An electron in a layer with image forces and an electric field: local-energy bounds

In effective atomic units, H = −½ d²/dz² + 0.25/z + ½z acts in the 1D continuum region 0 < z < 3, with ψ = 0 on both walls. The 1/z term is the repulsion from an image charge. The electric force is 0.5, towards the left wall. Bound E, the lowest level, from both sides.

Bounds, including intermediate ones, are rounded outwards (lower ones down, upper ones up). Gaps and shortfalls come from the printed numbers.

Since 0.25/z + ½z ≥ 0.706, and the lowest level without it is at least 0.5483, E ≥ 1.254.

Put z = 3x and write ψ = f(x). On 0 < x < 1,
  Hf = [−2x f″ + (3 + 54x²)f]/(36x).
The boundary conditions are f(0) = 0 and f(1) = 0. If f > 0 inside, E lies between the extremes of the local energy e = Hf/f (Barta). For e to stay finite, f needs f″(0) = (3/2)f′(0) and f″(1) = 0.

Degree 4 allows:
  f = x(1 − x)(4 + 7x − 6x²) = 4x + 3x² − 13x³ + 6x⁴,
  f′ = 4 + 6x − 39x² + 24x³,
  f″ = 6 − 78x + 72x²,
  36x·Hf = 165x² + 33x³ + 180x⁴ − 702x⁵ + 324x⁶,
  e = (55 + 66x + 126x² − 108x³)/(48 + 84x − 72x²).
Expand both polynomials in x^j(1 − x)^(3 − j):
j | numerator | denominator | ratio
0 | 55 | 48 | 1.15
1 | 231 | 228 | 1.01
2 | 423 | 240 | 1.76
3 | 139 | 60 | 2.32
The denominators are positive, so f has no other zero and e is a weighted mean of the ratios. Rows 1 and 3 prove 1.01 ≤ E ≤ 2.32.

Degree 7 does better:
  f = x(1 − x)(4 + 7x − 10x² − 6x³ + 12x⁴ − 4x⁵) = 4x + 3x² − 17x³ + 4x⁴ + 18x⁵ − 16x⁶ + 4x⁷,
  f′ = 4 + 6x − 51x² + 16x³ + 90x⁴ − 96x⁵ + 28x⁶,
  f″ = 6 − 102x + 48x² + 360x³ − 480x⁴ + 168x⁵,
  36x·Hf = 213x² + 69x³ − 546x⁴ + 96x⁵ − 168x⁶ + 984x⁷ − 864x⁸ + 216x⁹,
  e = (71 + 94x − 88x² − 56x³ − 112x⁴ + 216x⁵ − 72x⁶)/(48 + 84x − 120x² − 72x³ + 144x⁴ − 48x⁵).
Expand both polynomials in x^j(1 − x)^(6 − j):
j | numerator | denominator | ratio
0 | 71 | 48 | 1.479
1 | 520 | 372 | 1.398
2 | 1447 | 1020 | 1.419
3 | 1952 | 1248 | 1.564
4 | 1197 | 768 | 1.559
5 | 368 | 252 | 1.460
6 | 53 | 36 | 1.472
Rows 1 and 3, rounded outwards, prove 1.397 ≤ E ≤ 1.565. Subdivision sharpens that to 1.435 ≤ E ≤ 1.516, with e least near x = 0.16.

The next level is Δ ≈ 1.73 higher. Polynomials fitted to flatten e about a numerical solution's energy, checked exactly, give:
degree | lower | upper | gap/Δ | seconds
6 | 1.39 | 1.58 | 0.11 | 0.009
8 | 1.4794 | 1.4870 | 0.0044 | 0.01
10 | 1.48310 | 1.48341 | 1.8e-4 | 0.02
12 | 1.483246 | 1.483262 | 9.2e-6 | 0.02
15 | 1.483253895 | 1.483253942 | 2.7e-8 | 0.03

At E ≈ 1.48325 the eigenfunction's series begins x + 0.75x² − 4.26x³ + 0.0486x⁴ + 6.71x⁵, and f/4 begins x + 0.75x² − 4.25x³ + x⁴ + 4.5x⁵. The printed f of degree 7 has ⟨z⟩ ≈ 1.408, against 1.394 for the eigenfunction (both uncertified). Its bounds are 0.047 Δ apart, while its mean energy is only 2.0e-4 Δ above E (from unrounded values). The comparison bound falls short of the best upper bound by 0.13 Δ (potential's minimum).

The lowest level of H + gz is concave in g, with slope ⟨z⟩. Local-energy bounds put it above 1.497177 at g = 0.01, above 1.469298 at g = −0.01 and below 1.483254 at g = 0. The two chords give 1.3923 ≤ ⟨z⟩ ≤ 1.3956.